A two-dimensional donor in a disc with a magnetic field and a flux line: Temple and Lehmann bounds

In effective atomic units, H = ½(−i∇ + A)² − 2/r acts in the 2D continuum region r < 1.5, with ψ = 0 at r = 1.5. The vector potential A_φ = r + 0.5/r describes a uniform field B = 2 and a line of 0.5 flux quanta at the centre. States go as e^(imφ). The wave function is regular at r = 0. Enclose E, the lowest level with m = 0. Levels are counted within that sector.

Bounds, including intermediate ones, are rounded outwards (lower ones down, upper ones up). Gaps and percentages come from the printed numbers.

If E < ρ ≤ E₂, the second level, then (H − E)(H − ρ) ≥ 0. That gives Temple's E ≥ ⟨H⟩ − variance/(ρ − ⟨H⟩) whenever ⟨H⟩ < ρ. Here ½(m/r + A_φ)² = 0.125/r² + 0.5 + ½r², so the kinetic energy has angular momentum 1/2. The terms 0.5 + ½r² are at least 0.5. Removing the wall at r = 1.5 lowers every level, to the Coulomb level n = 1/2 + 3/2 = 2, so E₂ ≥ −2²/(2·2²) + 0.5 = 0. A share 0.48 of the kinetic energy holds −2/r above its level n = 1, −2/0.48. The other 0.52 sees the empty cavity, whose second level exceeds 8.772, so E₂ ≥ 0.52·8.772 − 2/0.48 + 0.5 ≥ 0.8947. The tangent 2/r ≤ (1/8)/r² + 8 turns the empty cavity's Bessel order 1/2 into 0. That function's second positive zero exceeds 5.52, so E₂ ≥ 5.52²/4.5 − 8 + 0.5 = −0.7288. For a higher floor, a polynomial with one node whose local energy Hψ/ψ is proved to exceed 5.33 shows that E₂ does too. Rounding down, take ρ = 5.3.

Put r = 1.5x and write the radial function as r^(1/2) f(x). On 0 < x < 1,
  Hf = [−16x f″ − 32f′ − (96 − 36x − 81x³)f]/(72x).
The measure is x² dx, and f needs f(1) = 0. The first three basis functions are
  f₁ = 1 − x,  Hf₁ = −(8/9)/x + 11/6 − ½x + (9/8)x² − (9/8)x³
  f₂ = x − x²,  Hf₂ = −(4/9)/x + (11/6)x − ½x² + (9/8)x³ − (9/8)x⁴
  f₃ = x² − x³,  Hf₃ = −4/3 + (4/3)x + (11/6)x² − ½x³ + (9/8)x⁴ − (9/8)x⁵
i, j | ⟨fᵢ, fⱼ⟩ | ⟨fᵢ, Hfⱼ⟩ | ⟨Hfᵢ, Hfⱼ⟩
1, 1 | 1/30 | −73/7560 | 133949/725760
1, 2 | 1/60 | 461/60480 | 11627/69120
2, 2 | 1/105 | 503/30240 | 55619/285120
1, 3 | 1/105 | 31/3360 | 53297/399168
2, 3 | 1/168 | 1/64 | 1556057/7983360
3, 3 | 1/252 | 71/4620 | 573253/2471040

Alone, f₁ has ⟨H⟩ = −73/252 ≈ −0.2897 and variance 5.453. Subtracting 5.453/5.590 ≈ 0.9755 gives E ≥ −1.266.
The 2×2 secular equation 48384ε² − 254112ε − 266675 = 0 has roots −0.89643 and 6.1485 (rounded up), so E ≤ −0.89643. Lehmann's vector, which maximizes the Temple bound, is near
  f = 2f₁ − f₂ = 2 − 3x + x²,
  Hf = −(4/3)/x + 11/3 − (17/6)x + (11/4)x² − (27/8)x³ + (9/8)x⁴,
with ⟨H⟩ = −529/768 ≈ −0.689 and variance 2.944. Subtracting 2.944/5.989 ≈ 0.492 gives E ≥ −1.181.
The 3×3 secular equation ε³ − 22.8131ε² + 75.7110ε + 98.6863 ≈ 0 has roots −0.99325, 5.3972 and 18.410 (rounded up), so E ≤ −0.99325. Lehmann's vector is near
  f = 17f₁ − 33f₂ + 17f₃ = 17 − 50x + 50x² − 17x³,
  Hf = −(4/9)/x + 17/2 − (139/3)x + (1603/24)x² − (259/4)x³ + (225/4)x⁴ − (153/8)x⁵,
with ⟨H⟩ ≈ −0.77171 and variance 1.4105. Subtracting 1.4105/6.0717 ≈ 0.23231 gives E ≥ −1.005.

More polynomials close the gap, which is given relative to Δ = E₂ − E ≈ 6.33:
functions | Ritz upper | Temple with Ritz's vector | Lehmann lower | gap/Δ | seconds
1 | −0.28 | −1.27 | −1.27 | 0.16 | 0.002
2 | −0.89 | −1.35 | −1.19 | 0.047 | 0.003
3 | −0.9932 | −1.0427 | −1.0030 | 0.0015 | 0.006
4 | −0.99756 | −1.00063 | −0.99811 | 8.7e-5 | 0.008
6 | −0.9977026 | −0.9977083 | −0.9977052 | 4.1e-7 | 0.01
8 | −0.9977027355 | −0.9977027391 | −0.9977027369 | 2.2e-10 | 0.01

The lower bound that each floor gives, with three functions:
floor | ρ | Lehmann
free atom | 0 | −1.26680
shared kinetic energy | 0.8947 | −1.13405
inverse-square tangent | −0.7288 | −2.04314
local energy | 5.33 | −1.00132
At ρ = 5.3, raising the lower bound from −1.0030 to −0.9977027369 closes 54% of the 3-function gap.

The sector's lowest level of H + g/r is concave in g, with slope ⟨1/r⟩. Local-energy bounds put it above −0.7551 at g = 0.1, above −1.2464 at g = −0.1 and below −0.9977 at g = 0. The two chords give 2.426 ≤ ⟨1/r⟩ ≤ 2.487.